Stability against breakup of a negative biexciton with hole mass 1 and electron mass 1.25 in a plane

Five point charges move in a continuous plane, with H = Σ pᵢ²/2mᵢ + Σᵢ<ⱼ qᵢqⱼ/rᵢⱼ and ħ = 1. Particles 1 to 5 have charges −1, −1, −1, +1, +1 and masses 1.25, 1.25, 1.25, 1, 1. E is the bottom of the spectrum, at zero total momentum. No exclusion principle is imposed, as if identical particles were bosons or all had different internal states. Labels such as 14 name groups of particles. Is there a bound state, and by how much?

All bounds are rounded outwards (lower ones down, upper ones up). Percentages come from the printed numbers and, except the first trial function's, are rounded down.

By the HVZ theorem the continuum starts at the lowest breakup into two fragments. A trial energy proves binding only against lower bounds on those. A fragment with no attraction counts as 0, and a pair with attraction −g/r and ν = 1/mᵢ + 1/mⱼ has −2g²/ν. Triples are bounded below by a verified local energy (Barta) or by their pairs, and quadruples by a splitting into triples. Upper bounds come from Gaussians or from their own breakups. Rounded outwards:
14, 15, 24, 25, 34, 35: g = 1, ν = 1.8, energy [−1.11112, −1.11111]
124, 125, 134, 135, 234, 235: [−1.26116, −1.25094], at least 12% below its pair 14
145, 245, 345: [−1.25356, −1.24265], at least 11% below its pair 14
1234, 1235: [−1.67273, −1.25094]
1245, 1345, 2345: [−2.85204, −2.43815]

The breakups, up to symmetry, are:
fragments | their charges | energy
1245 + 3 | 0, −1 | [−2.85204, −2.43815]
124 + 35 | −1, 0 | [−2.37228, −2.36205]
1234 + 5 | −2, +1 | [−1.67273, −1.25094]
145 + 23 | +1, −2 | [−1.25356, −1.24265]
123 + 45 | −3, +2 | 0
The lowest is 1245 + 3.

A first trial function is exp(−Σ aᵢⱼrᵢⱼ²), with a₁₄ = a₁₅ = a₂₄ = a₂₅ = a₃₄ = a₃₅ = 0.13 and the rest zero. Its kinetic energy is Σaν ≈ (6 × 0.13 × 1.8) ≈ 1.404. Each ⟨1/r⟩ is √(2π/Ω), where Ω is the pair's resistance in a network of conductances aᵢⱼ: Ω₁₂ = Ω₁₃ = Ω₂₃ = 7.692, Ω₁₄ = Ω₁₅ = Ω₂₄ = Ω₂₅ = Ω₃₄ = Ω₃₅ = 5.128, Ω₄₅ = 5.128. The potential energy is 3 × 0.9038 − 6 × 1.107 + 1.107 ≈ −2.824. The total, about −1.420, is 50% short of −2.85204.

Sums of such Gaussians, symmetrized and with every aᵢⱼ locally optimized as a random search adds terms, under a growing cap on their widths, give in ball arithmetic the upper bounds U. Margins are relative, and rounded down.
Gaussians | U | margin below −2.85204 | below −2.43815 (no proof) | seconds
1 | −2.233 | −21.8% | −8.42% | 0.05
4 | −2.637 | −7.54% | 8.15% | 0.2
12 | −2.729 | −4.32% | 11.9% | 0.9
35 | −2.75135 | −3.54% | 12.8% | 2.2
100 | −2.75471 | −3.42% | 12.9% | 9.0
300 | −2.75508 | −3.40% | 12.9% | 60

The best U is 0.32 below the fragments' own upper bound, but two upper bounds prove nothing. Binding stays unproved until 1245 + 3 can be shown to lie above −2.75508. A separate splitting of H into triples gives E ≥ −4.0935, so the binding energy is at most 1.66.

In the last trial state (⟨1/r⟩ is rounded so as to raise the energy, and ⟨r⟩ is uncertified):
pairs | qᵢqⱼ | ⟨1/r⟩ | ⟨r⟩ | ⟨r⟩ of the pair alone
12, 13, 23 | +1 | 0.81907 | 1.85 | –
14, 15, 24, 25, 34, 35 | −1 | 1.4945 | 1.40 | 0.900
45 | +1 | 1.0002 | 1.55 | –